The spectral gap from a supersymmetric partner

(a) On the line let W = −2e^(−x) − 2 + (1/4)e^x and H₋ = −d²/dx² + W² − W′. Its gap Δ is the slowest relaxation rate of the diffusion dX = −2W(X)dt + √2·dB. Bound Δ.
(b) As in (a), with W = −2e^(−x) − 2 + e^x.
(c) As in (a), with W = −2e^(−x) − 2 + (3/2)e^x.

Bounds are rounded outwards (lower ones down, upper ones up). Percentages come from the rounded numbers as printed.

(a) With Q = d/dx + W, H₋ = Q†Q annihilates the normalizable exp(−∫W). QQ† has the same spectrum without that zero, so Δ is the lowest level of H = QQ† = −d²/dx² + V, with V = W² + W′. Put y = e^(−x) > 0, so that y′ = −y and V = 4y² + 10y + 3 − 3/(4y) + 1/(16y²).

As H = H₋ + 2W′ and
  y(2W′ − 14/5) = 4y² − 14y/5 + 1/2 = 4(y − 7/20)² + 1/100 ≥ 0
the Bakry–Émery bound is Δ ≥ 14/5 = 2.8.

For real w(x), integrating ‖ψ′ + wψ‖² by parts gives H = A†A + U, with A = d/dx + w and U = V + w′ − w². As A†A ≥ 0, Δ ≥ inf U, and a number lies under U if the difference can be written with no negative term.

With w = b + a/y, U = 4y² + 10y + 3 − b² + (−2ab + a − 3/4)/y + (1/16 − a²)/y², and inf U is largest near a = 0.250 and b = −1.57. For w = 1/(4y) − 3/2,
  w′ = 1/(4y) and w² = 9/4 − 3/(4y) + 1/(16y²)
  U = 4y² + 10y + 3/4 + 1/(4y)
  y(U − 4) = 4y³ + 10y² − 13y/4 + 1/4 = (y − 1/8)²(4y + 7/8) + (81/8)(y − 11/72)² ≥ 0
so Δ ≥ 4.

With w = ky + b + a/y, U = (4 − k²)y² + (−2bk − k + 10)y − 2ak − b² + 3 + (−2ab + a − 3/4)/y + (1/16 − a²)/y², and inf U is largest near a = 0.250, b = −1.32 and k = −2.00. For w = −2y − 7/5 + 1/(4y),
  w′ = 2y + 1/(4y) and w² = 4y² + 28y/5 + 24/25 − 7/(10y) + 1/(16y²)
  U = 32y/5 + 51/25 + 1/(5y)
  y(U − 107/25) = 32y²/5 − 56y/25 + 1/5 = (32/5)(y − 7/40)² + 1/250 ≥ 0
so Δ ≥ 107/25 = 4.28.

No orthogonality is needed for an upper bound on the partner. Take ψ = φ = y³ e^(−16y), so that ψ′/φ = 16y − 3. Averaging over the normalized φ², ⟨yⁿ⁺¹⟩/⟨yⁿ⟩ = (n + 6)/32, so ⟨1/y²⟩ = 256/5, ⟨1/y⟩ = 32/5, ⟨y⟩ = 3/16 and ⟨y²⟩ = 21/512. Then
  kinetic = ⟨256y² − 96y + 9⟩ = 21/2 − 18 + 9 = 3/2
  potential = ⟨4y² + 10y + 3 − 3/(4y) + 1/(16y²)⟩ = 21/128 + 15/8 + 3 − 24/5 + 16/5 = 2201/640
and Δ ≤ 3/2 + 2201/640 = 3161/640 < 4.94.

So 4.28 ≤ Δ ≤ 4.94, a gap of 14% of Δ itself. Numerically (uncertified) Δ ≈ 4.591. On the same scale the lower bounds 2.80, 4.00 and 4.28 miss it by 39%, 13% and 6.8%, and the upper by 7.6%.

(b) Put y = e^(−x) > 0, so that y′ = −y and V = 4y² + 10y − 3/y + 1/y².

As H = H₋ + 2W′ and
  y(2W′ − 28/5) = 4y² − 28y/5 + 2 = 4(y − 7/10)² + 1/25 ≥ 0
the Bakry–Émery bound is Δ ≥ 28/5 = 5.6.

With w = b + a/y, U = 4y² + 10y − b² + (−2ab + a − 3)/y + (1 − a²)/y², and inf U is largest near a = 1.00 and b = −2.29. For w = 1/y − 2,
  w′ = 1/y and w² = 4 − 4/y + 1/y²
  U = 4y² + 10y − 4 + 2/y
  y(U − 45/8) = 4y³ + 10y² − 77y/8 + 2 = (y − 3/8)²(4y + 55/8) + (49/8)(y − 23/56)² ≥ 0
so Δ ≥ 45/8 > 5.62.

With w = ky + b + a/y, U = (4 − k²)y² + (−2bk − k + 10)y − 2ak − b² + (−2ab + a − 3)/y + (1 − a²)/y², and inf U is largest near a = 1.00, b = −1.52 and k = −2.00. For w = −2y − 3/2 + 1/y,
  w′ = 2y + 1/y and w² = 4y² + 6y − 7/4 − 3/y + 1/y²
  U = 6y + 7/4 + 1/y
  y(U − 53/8) = 6y² − 39y/8 + 1 = 6(y − 13/32)² + 5/512 ≥ 0
so Δ ≥ 53/8 > 6.62.

Take ψ = φ = y⁴ e^(−9y), so that ψ′/φ = 9y − 4. Averaging over the normalized φ², ⟨yⁿ⁺¹⟩/⟨yⁿ⟩ = (n + 8)/18, so ⟨1/y²⟩ = 54/7, ⟨1/y⟩ = 18/7, ⟨y⟩ = 4/9 and ⟨y²⟩ = 2/9. Then
  kinetic = ⟨81y² − 72y + 16⟩ = 18 − 32 + 16 = 2
  potential = ⟨4y² + 10y − 3/y + 1/y²⟩ = 8/9 + 40/9 − 54/7 + 54/7 = 16/3
and Δ ≤ 2 + 16/3 = 22/3 < 7.34.

So 6.62 ≤ Δ ≤ 7.34, a gap of 10% of Δ itself. Numerically (uncertified) Δ ≈ 7.018. On the same scale the lower bounds 5.60, 5.62 and 6.62 miss it by 20%, 20% and 5.7%, and the upper by 4.6%.

(c) Put y = e^(−x) > 0, so that y′ = −y and V = 4y² + 10y − 2 − 9/(2y) + 9/(4y²).

As H = H₋ + 2W′ and
  y(2W′ − 48/7) = 4y² − 48y/7 + 3 = 4(y − 6/7)² + 3/49 ≥ 0
the Bakry–Émery bound is Δ ≥ 48/7 > 6.85.

With w = ky + b + a/y, U = (4 − k²)y² + (−2bk − k + 10)y − 2ak − b² − 2 + (−2ab + a − 9/2)/y + (9/4 − a²)/y², and inf U is largest near a = 1.50, b = −1.58 and k = −2.00. For w = −2y − 3/2 + 3/(2y),
  w′ = 2y + 3/(2y) and w² = 4y² + 6y − 15/4 − 9/(2y) + 9/(4y²)
  U = 6y + 7/4 + 3/(2y)
  y(U − 31/4) = 6y² − 6y + 3/2 = 6(y − 1/2)² ≥ 0
so Δ ≥ 31/4 = 7.75.

Take ψ = φ = y⁵ e^(−8y), so that ψ′/φ = 8y − 5. Averaging over the normalized φ², ⟨yⁿ⁺¹⟩/⟨yⁿ⟩ = (n + 10)/16, so ⟨1/y²⟩ = 32/9, ⟨1/y⟩ = 16/9, ⟨y⟩ = 5/8 and ⟨y²⟩ = 55/128. Then
  kinetic = ⟨64y² − 80y + 25⟩ = 55/2 − 50 + 25 = 5/2
  potential = ⟨4y² + 10y − 2 − 9/(2y) + 9/(4y²)⟩ = 55/32 + 25/4 − 2 − 8 + 8 = 191/32
and Δ ≤ 5/2 + 191/32 = 271/32 < 8.47.

So 7.75 ≤ Δ ≤ 8.47, a gap of 8.8% of Δ itself. Numerically (uncertified) Δ ≈ 8.182. On the same scale the lower bounds 6.85 and 7.75 miss it by 16% and 5.3%, and the upper by 3.5%.